Anticommutation bounds for Ising bonds with mixed axes on a 14-site fragment of the honeycomb lattice

With Pauli matrices X, Y, Z on 14 sites, H is the sum of
−2XᵢXⱼ on i–j = 2–4, 4–7, 5–6, 5–8, 7–8, 7–9, 8–10, 9–12, 10–11
−3ZᵢZⱼ on i–j = 1–3, 2–3, 3–5, 10–13, 12–13, 13–14
Bound its lowest eigenvalue E₀.

Bounds, including those on the stars' eigenvalues, are rounded outwards (lower ones down, upper ones up). Percentages come from the printed bounds.

The 15 terms alone give E₀ ≥ −9×2 − 6×3 = −36. If strings P anticommute in pairs, (Σ cP)² = Σ c². Split H into such groups, and add up their minima:
  −2X₂X₄ − 3Z₂Z₃ ≥ −√13
  −2X₅X₈ − 3Z₃Z₅ ≥ −√13
  −2X₉X₁₂ − 3Z₁₂Z₁₃ ≥ −√13
  −2X₁₀X₁₁ − 3Z₁₀Z₁₃ ≥ −√13
  the 7 terms left, one by one, ≥ −16
So E₀ ≥ −4×√13 − 5×2 − 2×3 ≥ −30.423.

Halving some terms between two groups does better:
  −2X₂X₄ − 3Z₂Z₃ ≥ −√13
  −2X₅X₆ − 1.5Z₃Z₅ ≥ −2.5
  −2X₅X₈ − 1.5Z₃Z₅ ≥ −2.5
  −2X₈X₁₀ − 1.5Z₁₀Z₁₃ ≥ −2.5
  −2X₉X₁₂ − 3Z₁₂Z₁₃ ≥ −√13
  −2X₁₀X₁₁ − 1.5Z₁₀Z₁₃ ≥ −2.5
  the 5 terms left, one by one, ≥ −12
So E₀ ≥ −2×√13 − 3×2 − 4×2.5 − 2×3 ≥ −29.2112.

Or split H into stars, each with half of each of one site's bonds. Their lowest eigenvalues are at least −1.5 for {1,14}, −1.803 for {2,12}, −4.5 for {3,13}, −2 for {4,9}, −2.501 for {5,10}, −1 for {6,11} and −3 for {7,8}, so E₀ ≥ −32.608.

From above, take a stabilizer state with X₄X₇ = X₅X₆ = X₅X₈ = X₇X₈ = X₇X₉ = X₈X₁₀ = X₁₀X₁₁ = Z₁Z₃ = Z₂Z₃ = Z₁₂Z₁₃ = Z₁₃Z₁₄ = +1. The other 4 terms average 0, as each anticommutes with one of these (X₂X₄ with Z₂Z₃, X₉X₁₂ with Z₁₂Z₁₃, Z₃Z₅ with X₅X₆, Z₁₀Z₁₃ with X₈X₁₀). So E₀ ≤ −4×3 − 7×2 = −26.

A Lanczos vector on 16,384 states certifies E₀ ≤ −29.21110. Relative to that upper bound, the groups are <0.001% off, the stars 12% and the stabilizer state 11%. A moment bound minimizes ⟨H⟩ requiring only ⟨O†O⟩ ≥ 0, for O in the span of 1 and:
  the 42 single Paulis (32 moments after symmetry): no gain over −36
  the 15 terms, knowing only which anticommute (Lovász): E₀ ≥ −29.2112, <0.001% off
  the terms, with their true products (61 moments): E₀ ≥ −29.2112, <0.001% off
  + all strings on a site or bond (86 moments): E₀ ≥ −29.2112, <0.001% off
  + products of touching terms (211 moments): E₀ ≥ −29.2112, <0.001% off
  + products of any two terms (758 moments, 0.7 s): E₀ ≥ −29.2112, <0.001% off

Uncertified means of each type of term:
term | Lovász | last relaxation | a ground state
XX | 0.812 | 0.812 | 0.812
ZZ | 0.811 | 0.811 | 0.811